A lower bound on the ⁴P° energy of Ca¹⁷⁺, starting from three moments of the distance between electrons

In Ca¹⁷⁺, N = 3 electrons move around a fixed nucleus of charge Z = 20. In atomic units their nonrelativistic Hamiltonian is H = Σ h_i + Σ 1/r_ij, with h = −½∇² − Z/r and the second sum over the 3 pairs. We bound E, the lowest energy with total spin S = 3/2, orbital angular momentum L = 1 and odd parity, in the continuum and not just in a basis set. H conserves those and the z components of S and L, so we fix them all. States and levels of H always mean those of this sector. Working is shown rounded, but the final bounds have been verified in interval arithmetic from the exact integrals. Bounds on E are rounded outwards, and the windows between them come from the printed numbers. Some other working uses unrounded values, so its last digits may not match, and a number printed as zero may only be small.

Shells and pairs
The levels of h are −Z²/2n², which is −200 for the K shell (1s) and −50 for the L shell (2s and 2p). Call everything orthogonal to them external, or X. There h ≥ −Z²/18 = −22.22. All the spins are parallel, so the K shell holds at most one electron. The lowest occupation of the shells is KL², with a one-electron energy of −(3/4)Z² = −300. Its only ⁴P° term comes from the configuration 1s 2s 2p.

The mean of any function of r₁₂ in a pair state is a combination of the direct and exchange radial integrals F^k and G^k of its k-th Legendre component. For Z = 1 these are:
integral | r₁₂ | 1/r₁₂ | 1/r₁₂²
F⁰(1s,2s) | 1007/162 | 17/81 | 0.09007
G⁰(1s,2s) | −896/19683 | 16/729 | 512/10935
F⁰(1s,2p) | 2549/486 | 59/243 | 0.08833
G¹(1s,2p) | −896/2187 | 112/2187 | 256/3645
F⁰(2s,2p) | 2001/256 | 83/512 | 17/420
G¹(2s,2p) | −837/256 | 45/512 | 3/56

They scale as 1/Z, Z and Z². Here are the pair states at Z = 20, with the mean number of pairs that the ⁴P° term has in each.
pair | number | integrals | ⟨r₁₂⟩ | ⟨1/r₁₂⟩ | ⟨1/r₁₂²⟩
1s2s ³S | 1 | F⁰ − G⁰ | 0.3131 | 3.759 | 17.30
1s2p ³P° | 1 | F⁰ − (1/3)G¹ | 0.2691 | 4.515 | 25.97
2s2p ³P° | 1 | F⁰ − (1/3)G¹ | 0.4453 | 2.656 | 9.048

The upper bound
Summed over the pairs, the repulsion is 3.759 + 4.515 + 2.656 = 10.93, so the hydrogenic state has the energy −289.07. With Z − q in place of Z in its orbitals, it has −(3/4)(Z² − q²) + 0.5465(Z − q). That is least at q = 0.364, and gives E ≤ −289.17. Hydrogenic orbitals with the separate charges 20 for 1s, 19.4 for 2s and 19 for 2p, made orthogonal in order of n, give E ≤ −289.28.

A first lower bound
Bazley's inequality says that 1/r₁₂ ≥ Π(Π r₁₂ Π)⁻¹Π for any projector Π on pair states. For each pair we may choose Π according to where the other electrons are, since that commutes with everything that acts on the pair. Take Π to project on the KL or LL pair states, whichever makes the number of K electrons 1, and Π = 0 if neither does. The resulting Hamiltonian conserves the occupation of the shells. With one K electron, each pair within the K and L shells keeps a repulsion of 1/⟨r₁₂⟩. All other pairs keep nothing.

In KL² the repulsion kept is 3.194 + 3.716 + 2.246 = 9.16, which gives an energy of −290.84. Each other occupation that occurs in the sector has a floor under its energy.
occupation | one-electron energy ≥ | lowest term | repulsion kept | floor
KLX | −272.22 | 1s 2s ³S | 3.19 | −269.03
KX² | −244.44 | – | 0 | −244.44
L²X | −122.22 | – | 0 | −122.22
LX² | −94.44 | – | 0 | −94.44
The only remaining occupation that symmetry doesn't rule out is X³, with a floor of −66.67.
Every floor is higher, so E ≥ −290.85.

Spending the spare energy
The other occupations have energy to spare, and we can trade it for more repulsion in the lowest one. Write V = 1/r₁₂, W = Π(Π r₁₂ Π)⁻¹Π and Q = 1 − Π. Bazley's inequality loses Δ = ΠVΠ − W. For any operator Y, expanding (1 − r₁₂Y)†V(1 − r₁₂Y) ≥ 0 gives V ≥ Y + Y† − Y†r₁₂Y. With Y = (1 − τ)W + τVΠ, that is V ≥ ΠVΠ − (1 − τ)²Δ + τ(QVΠ + ΠVQ). The last term takes the pair out of Π, and we remove it by completing a square with any κ > 0:
V ≥ ΠVΠ − (1 − τ)²Δ − τ²σ²/κ − κQ, where σ² = ΠV²Π − (ΠVΠ)².
The best τ is Δκ/(Δκ + σ²), which recovers τΔ. In return, a pair that is outside Π now attracts with strength κ. We use this only where the other electrons' shells are those of KL² less a pair in Π, with its own κ and τ for KL and LL pairs, and keep Bazley's inequality elsewhere.

For example, 1s2p ³P° has Δ = 4.515 − 1/0.2691 = 0.798 and σ² = 25.97 − 4.515² = 5.59. For small κ a class of pairs recovers about κΔ²/σ². Q can be divided as well. Let a pair with both electrons external pay κ′ in place of κ. If σ′² is the share of σ² that comes from such states, then σ²/κ becomes (σ² − σ′²)/κ + σ′²/κ′. Finding σ′² takes further exact integrals, beyond the three moments. Summed over the pairs:
pairs | Δ | σ² | σ′² | Δ²/σ²
KL | 1.36 | 8.76 | 2.15 | 0.21
LL | 0.411 | 1.99 | 0.637 | 0.085

Each other occupation pays for every pair whose removal leaves the same shells as removing a pair from KL². Its spare energy, the height of its floor above −290.84, has to cover both that payment and the gain in the bound.
occupation | spare energy | payment
KLX | 21.82 | κ_KL + κ_LL
KX² | 46.40 | κ′_LL
L²X | 168.6 | 2κ_KL
LX² | 196.4 | κ′_KL

The occupation with the least to spare for each payment is KLX. A unit of its spare energy buys at first 0.21 from KL pairs or 0.085 from LL pairs, if κ′ = κ. We optimize the prices in several forms, to two digits, and note which occupation has the least left over.
form | κ_KL | κ_LL | κ′_KL | κ′_LL | least left over | gain
all equal | 10 | 10 | 10 | 10 | KLX | 1.11
only KL pairs | 20 | 0 | 20 | 0 | KLX | 1.03
only LL pairs | 0 | 21 | 0 | 21 | KLX | 0.33
κ′ = κ in each class | 15 | 5.5 | 15 | 5.5 | KLX | 1.17
all free | 15 | 5.5 | 190 | 45 | KLX | 1.27

The proof
KL pairs: σ²/κ is 6.61/15 + 2.15/190 = 0.452, so take τ = 0.75 ≈ 1.36/(1.36 + 0.452). The loss is 0.25²·1.36 + 0.75²·0.452 = 0.339.
LL pairs: σ²/κ is 1.36/5.5 + 0.637/45 = 0.261, so take τ = 0.61 ≈ 0.411/(0.411 + 0.261). The loss is 0.39²·0.411 + 0.61²·0.261 = 0.159.
So KL² keeps a repulsion of 10.93 − 0.50 = 10.43, for an energy of −289.57. After paying, the lowest other floors are −269.03 − 15 − 5.5 = −289.53 for KLX, −244.44 − 45 = −289.44 for KX² and −94.44 − 190 = −284.44 for LX².

Result
−289.57 ≤ E ≤ −289.28. The window of 0.29 is 2.7% of the hydrogenic state's repulsion, where Bazley's inequality alone left 1.57.